From DQ towards DQG, one inequality at a time: quartet PtF, (9e, 8o)

The bond length is set to 1.98 Å. H is the Coulomb Hamiltonian of 9 electrons in the 8 natural orbitals of a ⁴B₂ CASSCF/def2-TZVP (core potential on Pt) solution, with 9 inner orbitals (5 a₁, 2 b₁, 2 b₂) kept full. This finite model is defined by its integrals in double precision, and its lower bounds say nothing about the continuum.

Orbitals (C2v labels; outer means beyond the valence shells):
1 (a₁): Pt 5d
2 (b₁): Pt 5dπ
3 (a₂): Pt 5dδ
4 (b₂): Pt 5dπ
5 (a₁): Pt 5d
6 (a₁): Pt 6sσ
7 (b₂): outer
8 (b₁): outer Pt f

The determinant Φ with occupations |22211100⟩ and unpaired spins up lies at −217.8459 hartree. E is H's lowest quartet eigenvalue, in millihartree (mEh) from there, and −E will be called the correlation energy. Starting from the DQ lower bound, how much does each short violated inequality of type G buy?

Energy bounds are rounded outwards (lower ones down, upper ones up). The gaps and percentages that follow come from the printed numbers.

⟨H⟩ is linear in the one- and two-electron density matrices (the moments), so its minimum under conditions that every state obeys is a lower bound, here certified in interval arithmetic. The minimizing moments are called the optimum. With annihilators a, occupations n = a†a and their total N, ⟨B†B⟩ ≥ 0 for any linear combination B of monomials aa (D), a†a† (Q) or a†a (G). With S_z = S = 3/2, the sum rules are ⟨X(N↑ − 6)⟩ = ⟨X(N↓ − 3)⟩ = ⟨XS₊⟩ = 0 for X = 1 or a†a.

Full CI (336 ⁴B₂ functions) gives a state Ψ with the leading weights |22211100⟩ 0.939, |21122100⟩ 0.053, |12111111⟩ 0.0032, |02211120⟩ 0.0023, |22011102⟩ 0.00089, |02211102⟩ 0.00040 and occupations 1.991, 1.947, 1.941, 1.053, 1.053, 1.000, 0.009, 0.006. Ψ proves E ≤ −26.744 and is numerically exact, so a lower bound's gap to that is its own slack. DQ gives E ≥ −96.7, a gap of 262% of the correlation energy, and DQG gives E ≥ −28.163 (5.3%, in 0.6 s). Each step below finds a few monomials that expose a violation in the last optimum, imposes the condition on all their combinations (a small block of its matrix), and minimizes again. Progress is given as a share of the way from DQ to DQG. Moments are uncertified, and those of the DQ optimum include the occupations 1.952, 1.961, 1.958, 1.024, 1.034, 1.003, 0.041, 0.026.

Step 1. The optimum violates G on orbitals 4 [Pt 5dπ] and 6 [Pt 6sσ]. For B = a†₆↑a₄↓, B†B = n₄↓(1−n₆↑) = n₄↓ − n₄↓n₆↑ has the rounded mean 0.000 in Ψ, but −0.020 in that optimum. Then E ≥ −96.3, up by 0.4, and 0.6% of the way.

Step 2. The optimum violates G on orbitals 2 [Pt 5dπ] and 6 [Pt 6sσ]. For B = a†₆↑a₂↓, B†B = n₂↓(1−n₆↑) = n₂↓ − n₂↓n₆↑ has the rounded mean 0.000 in Ψ, but −0.017 in that optimum. Then E ≥ −96.2, up by 0.1, and 0.7% of the way.

Step 3. The optimum violates G on orbitals 4 [Pt 5dπ] and 5 [Pt 5d]. For B = a†₅↓a₄↓, B†B = n₄↓(1−n₅↓) = n₄↓ − n₄↓n₅↓ has the rounded mean 0.000 in Ψ, but −0.013 in that optimum. Then E ≥ −96.1, up by 0.1, and 0.9% of the way.

Step 4. The optimum violates G on orbitals 4 [Pt 5dπ] and 5 [Pt 5d]. For B = a†₅↑a₄↓, B†B = n₄↓(1−n₅↑) = n₄↓ − n₄↓n₅↑ has the rounded mean 0.000 in Ψ, but −0.012 in that optimum. Then E ≥ −95.8, up by 0.3, and 1.3% of the way.

Step 5. The optimum violates G on orbitals 2, 4 [Pt 5dπ]. For B = a†₂↑a₄↓, B†B = (1−n₂↑)n₄↓ = n₄↓ − n₂↑n₄↓ has the rounded mean 0.000 in Ψ, but −0.015 in that optimum. Then E ≥ −95.5, up by 0.3, and 1.8% of the way.

Step 6. The optimum violates G on orbitals 5 [Pt 5d] and 6 [Pt 6sσ]. For B = a†₆↑a₅↓, B†B = n₅↓(1−n₆↑) = n₅↓ − n₅↓n₆↑ has the rounded mean 0.000 in Ψ, but −0.012 in that optimum. Then E ≥ −94.9, up by 0.6, and 2.6% of the way.

Step 7. The optimum violates G on orbitals 4 [Pt 5dπ], 5 [Pt 5d], 6 [Pt 6sσ] and 7 [outer]. Take B₁ = a†₆↑a₇↑ and B₂ = a†₅↓a₄↓.
rounded mean of | Ψ | after step 6
B₁†B₁ = (1−n₆↑)n₇↑ = n₇↑ − n₆↑n₇↑ | 0.000 | 0.006
B₂†B₂ = n₄↓(1−n₅↓) = n₄↓ − n₄↓n₅↓ | 0.000 | 0.000
B₁†B₂ = a†₇↑a₆↑a†₅↓a₄↓ = a†₅↓a†₇↑a₆↑a₄↓ | 0.000 | −0.019
In the last column B₂ has a mean square of about zero, which by Cauchy–Schwarz leaves no room for such a cross term. For B = B₁ + B₂, ⟨B†B⟩ = 0.006 + 0.000 − 2×0.019 = −0.032, against 0.000 in Ψ. Then E ≥ −94.9, with no visible gain.

Step 8. The optimum violates G on orbitals 1 [Pt 5d], 4 [Pt 5dπ], 5 [Pt 5d] and 7 [outer]. Take B₁ = a†₁↑a₇↑ and B₂ = a†₅↓a₄↓.
rounded mean of | Ψ | after step 7
B₁†B₁ = (1−n₁↑)n₇↑ = n₇↑ − n₁↑n₇↑ | 0.004 | 0.011
B₂†B₂ = n₄↓(1−n₅↓) = n₄↓ − n₄↓n₅↓ | 0.000 | 0.000
B₁†B₂ = a†₇↑a₁↑a†₅↓a₄↓ = −a†₅↓a†₇↑a₄↓a₁↑ | 0.000 | −0.020
In the last column B₂ has a mean square of about zero, which by Cauchy–Schwarz leaves no room for such a cross term. For B = B₁ + B₂, ⟨B†B⟩ = 0.011 + 0.000 − 2×0.020 = −0.029, against 0.004 in Ψ. Then E ≥ −94.8, up by 0.1, and 2.8% of the way.

Step 9. The optimum violates G on orbitals 4 [Pt 5dπ] and 5 [Pt 5d]. For B = a†₄↑a₅↓, B†B = (1−n₄↑)n₅↓ = n₅↓ − n₄↑n₅↓ has the rounded mean 0.000 in Ψ, but −0.014 in that optimum. Then E ≥ −94.7, up by 0.1, and 2.9% of the way.

Step 10. The optimum violates G on orbital 7 [outer]. For B = a†₇↑a₇↓, B†B = (1−n₇↑)n₇↓ = n₇↓ − n₇↑n₇↓ has the mean 0.002 in Ψ, but −0.011 in that optimum. Then E ≥ −90.7, up by 4.0, and 8.8% of the way.

Some later steps, taken in the same way:
step | type | the block's lowest eigenvalue | E ≥ | of the way | gap over −E
15 | G | −0.0096 | −74.6 | 32% | 179%
20 | G | −0.0089 | −74.1 | 33% | 177%
30 | G | −0.0043 | −60.0 | 54% | 124%
40 | G | −0.0027 | −55.0 | 61% | 106%

At step 10, withdrawing the block of step 1, 2, 3, 4, 5, 6, 7, 8, 9 or 10 would cost 0.8, 0.4, under 0.1, 0.2, 0.2, 0.4, 0.1, 0.1, 0.1 or 4.0 mEh. After step 40, the whole matrix still has an eigenvalue of −0.051 in G.